Contact forces on a line: energy bounds for AAAABB with masses 1 : 6

Particles on a continuous line, at zero total momentum, have H = Σpᵢ²/2mᵢ − Σgᵢⱼ δ(xᵢ − xⱼ), with ħ = 1, masses m_A = 1 and m_B = 6, and couplings g_AA = −1, g_AB = 4 and g_BB = 1. Like particles are bosons. Bound the bottom E of the spectrum of AAAABB, and test its stability.

Bounds given as decimals are rounded outwards (lower ones down, upper ones up), and decimal values of ε down. Percentages come from the printed numbers.

Pairs. If the kinetic energy is shared out as Σaᵢⱼpᵢⱼ², with pᵢⱼ conjugate to xᵢ − xⱼ, each attractive pair contributes at least −g²/4a. With μ the reduced mass, the naive a = 1/(10μ) drops the pairs' overall motion, and Hall and Post's a = (mᵢ + mⱼ)/(2μΣm) does not. Their optimized version also mixes spectators' momenta into each pᵢⱼ (particles are numbered alphabetically). Percentages are gaps to the best upper bound, relative to its size.
The attractive pairs AB and BB get a = (7/60, 1/30) and E ≥ 8 × (−240/7) − 15/2 = −3945/14 (303%), or a = (49/192, 1/8) and E ≥ 8 × (−768/49) − 2 = −6242/49 (82%). With p₁₅ = (p₁ − p₅)/2 − (147/404)(p₂ + p₃ + p₄) − (119/404)p₆ and p₅₆ = (p₅ − p₆)/2, the shares can be a = (0.33498, 0.053553), rounded down, and E ≥ −100.20 (43%).

Orderings. Cut space into the orderings of the particles, and split each contact's g into shares y and y′ for the two orderings that meet there. In one ordering, give the particles numbers u that step up by y from left to right. Completing the squares |∂ᵢΨ + 2mᵢuᵢΨ|², with Σmu shifted to 0, absorbs those shares and leaves the energy ε = −2[Σmu² − (Σmu)²/Σm], so E ≥ min ε. One choice is y = g/2. Another is Barta's, 2mᵢuᵢ = −∂ᵢ ln ψ for ψ = exp(−Σκᵢⱼ|xᵢ − xⱼ|) with κ = μg, and then ε is ψ's local energy. Mirror images are counted together.
Here κ = −1/2 (AA), 24/7 (AB) and 3 (BB).
ordering | ε for y = g/2 | 2mu from ψ | its ε
AAAABB | −35/2 | −75/14, −89/14, −103/14, −117/14, 75/7, 117/7 | −6340/49
AAABAB | −5015/32 | −75/14, −89/14, −103/14, 27/7, −3/2, 117/7 | −4276/49
AAABBA | −239/8 | −75/14, −89/14, −103/14, 27/7, 69/7, 75/14 | −4180/49
AABAAB | −935/8 | −75/14, −89/14, −3, −1/2, −3/2, 117/7 | −2932/49
AABABA | −5855/32 | −75/14, −89/14, −3, −1/2, 69/7, 75/14 | −2836/49
AABBAA | −34 | −75/14, −89/14, −3, 3, 89/14, 75/14 | −3460/49
ABAAAB | −2495/32 | −75/14, −69/7, 1/2, −1/2, −3/2, 117/7 | −2308/49
ABAABA | −130 | −75/14, −69/7, 1/2, −1/2, 69/7, 75/14 | −316/7
BAAAAB | −40 | −117/7, 3/2, 1/2, −1/2, −3/2, 117/7 | −2404/49
Halving is limited by AABABA, where u = (0, −1/2, 3/2, 7/2, 11/2, 15/2) and E ≥ −2[1055/4 − (105/2)²/16] = −5855/32 (162%). Barta's choice is limited by AAAABB, and gives E ≥ −6340/49 (85%).

Best shares. Maximizing min ε, with y + y′ ≥ g at each contact, is a convex problem, whose solution is rounded here. The last column compares its multipliers with the orderings' probabilities in the best one-term trial state, each rounded so that they add up to 1.
ordering | y | ε | probability
AAAABB | −0.5, −0.5, −0.5, 3.85, 0.5 | −71.34 | 0.079 / 0.048
AAABAB | −0.5, −0.5, 2.97, 0.15, 1.54 | −70.89 | 0.088 / 0.070
AAABBA | −0.5, −0.5, 3.41, 0.5, 2.46 | −71.38 | 0.256 / 0.234
AABAAB | −0.5, 2.22, 1.03, −0.5, 1.91 | −71.12 | 0.070 / 0.074
AABABA | −0.5, 2.55, 0.59, 1.06, 2.09 | −71.16 | 0.223 / 0.248
AABBAA | −0.5, 2.94, 0.5, 2.94, −0.5 | −71.15 | 0.179 / 0.191
ABAAAB | 1.56, 1.78, −0.5, −0.5, 2.2 | −71.46 | 0.037 / 0.048
ABAABA | 1.8, 1.45, −0.5, 1.45, 1.8 | −70.81 | 0.063 / 0.080
BAAAAB | 2.44, −0.5, −0.5, −0.5, 2.44 | −71.05 | 0.005 / 0.007
So E ≥ −71.46, and with six decimals in y, E ≥ −71.19 (1.8%, 0.1 s).

Upper bounds. The state exp(−Σ c × gap between neighbours) is continuous if each rate c depends only on the two groups that the gap separates, and an ordering then has weight Π1/c, as does its mirror image.
Barta's ψ has c = 75/14 (A|AAABB), 117/7 (B|AAAAB), 82/7 (AA|AABB), 213/14 (AB|AAAB), 192/7 (BB|AAAA), 267/14 (AAA|ABB) and 103/7 (AAB|AAB), and the weighted mean of its ε gives E ≤ −68.20. Rates (5.4, 18, 11, 17, 25, 18, 17) give −69.27, and a sum of six such terms gives −69.92 (5.5 s).

Result. The same method bounds the fragments, whose energies are the break-up thresholds. For the whole cluster, −71.19 ≤ E ≤ −69.92. The thresholds obey E(AAABB) ≥ −56.71, E(AABB) + E(AA) ≥ −40.15, E(AAB) + E(AAB) ≥ −24.50 and E(AAAB) + E(AB) ≥ −23.24, and the rest are no lower than the last, so AAAABB is stable by at least 13.